An electron in an island with two mirror planes and 11 facets

In nm, the crystal is cut out by z ≥ 0, x + y ≤ 4, x + y + z ≤ 6 and y + 2z ≤ 7, with their images under sign changes of x and y. Bound the lowest eigenvalue λ of the continuum −∇² with hard walls, and the confinement energy 38.1λ/m meV for an effective mass of m = 0.04 electron masses.

Bounds are rounded outwards (lower ones down, upper ones up). Gaps, percentages and energies in meV come from the printed bounds.

facet | copies | corners | area | distance from (0, 0, 3/2) | copies×area/distance
z = 0 | 1 | (0, −4, 0), (4, 0, 0), (0, 4, 0), (−4, 0, 0) | 32 | 3/2 | 64/3
x + y = 4 | 4 | (4, 0, 0), (0, 4, 0), (0, 4, 3/2), (1, 3, 2), (4, 0, 2) | 31√2/4 | 2√2 | 31/2
x + y + z = 6 | 4 | (4, 0, 2), (1, 3, 2), (5/2, 0, 7/2) | 9√3/4 | 3√3/2 | 6
y + 2z = 7 | 2 | (−5/2, 0, 7/2), (5/2, 0, 7/2), (1, 3, 2), (0, 4, 3/2), (−1, 3, 2) | 23√5/4 | 4√5/5 | 115/8

The volume is 16 + 124/3 + 27/2 + 46/3 = 517/6, and a ball of that volume has a lower level (Faber–Krahn), so λ ≥ 1.314. A trial state that is constant on scaled copies of the surface gives λ ≤ π²Σ(area/distance)/(3×volume) ≈ π²×57.208/(3×86.167), at most 2.185.

The section at height z has the area S = 32 for 0 ≤ z ≤ 3/2, 14 + 24z − 8z² for 3/2 ≤ z ≤ 2 and 70 − 20z for 2 ≤ z ≤ 7/2. By Faber–Krahn in the plane it costs at least V = (2.4048255…)²π/S, so the lowest level of −f″ + Vf is a lower bound. With each slab's least V, integrate −f″ + Vf = 1.46f downwards from f(7/2) = 0:

down to z | largest S | V ≥ | −f′/f
3.4 | 2.000 | 9.08 | 10.3
3.2 | 6.000 | 3.02 | 3.51
3 | 10.00 | 1.81 | 2.11
2.8 | 14.00 | 1.29 | 1.46
2.6 | 18.00 | 1.00 | 1.06
2.4 | 22.00 | 0.825 | 0.764
2.2 | 26.00 | 0.698 | 0.529
2 | 30.00 | 0.605 | 0.321
1.8 | 31.28 | 0.580 | 0.135
1.6 | 31.92 | 0.569 | −0.045
1.4 | 32.00 | 0.567 | −0.227
1.2 | 32.00 | 0.567 | −0.428
1 | 32.00 | 0.567 | −0.666
0.8 | 32.00 | 0.567 | −0.979
0.6 | 32.00 | 0.567 | −1.45
0.4 | 32.00 | 0.567 | −2.30
0.2 | 32.00 | 0.567 | −4.64
0 | 32.00 | 0.567 | −81

With no node, λ ≥ 1.46. Among states even under x → −x and y → −y, Liu's Crouzeix–Raviart bound (9366 faces) puts the first two levels above 1.58 and 3.13. Given the second, Lehmann–Goerisch turns each Ritz upper bound into a lower one, here with polynomials on 56 tetrahedra:

degree | functions | lower | upper | gap/upper | time
2 | 72 | 1.704 | 1.773 | 3.9% | 20 ms
3 | 245 | 1.7399 | 1.7429 | 0.17% | 30 ms
4 | 584 | 1.74133 | 1.74185 | 0.030% | 60 ms
6 | 1984 | 1.741610 | 1.741683 | 0.0042% | 0.4 s

With 1.741610 ≤ λ ≤ 1.741683, the energy is 1658.88 to 1658.96 meV, of which Faber–Krahn proves 75% and the slices 84%. The lowest level that is odd under x → −x lies in [2.6565, 2.6584], by the same method, so it is 871.3 to 873.3 meV higher. The lowest level that is odd under y → −y lies in [2.9693, 2.9708], by the same method, so it is 1169.3 to 1170.9 meV higher.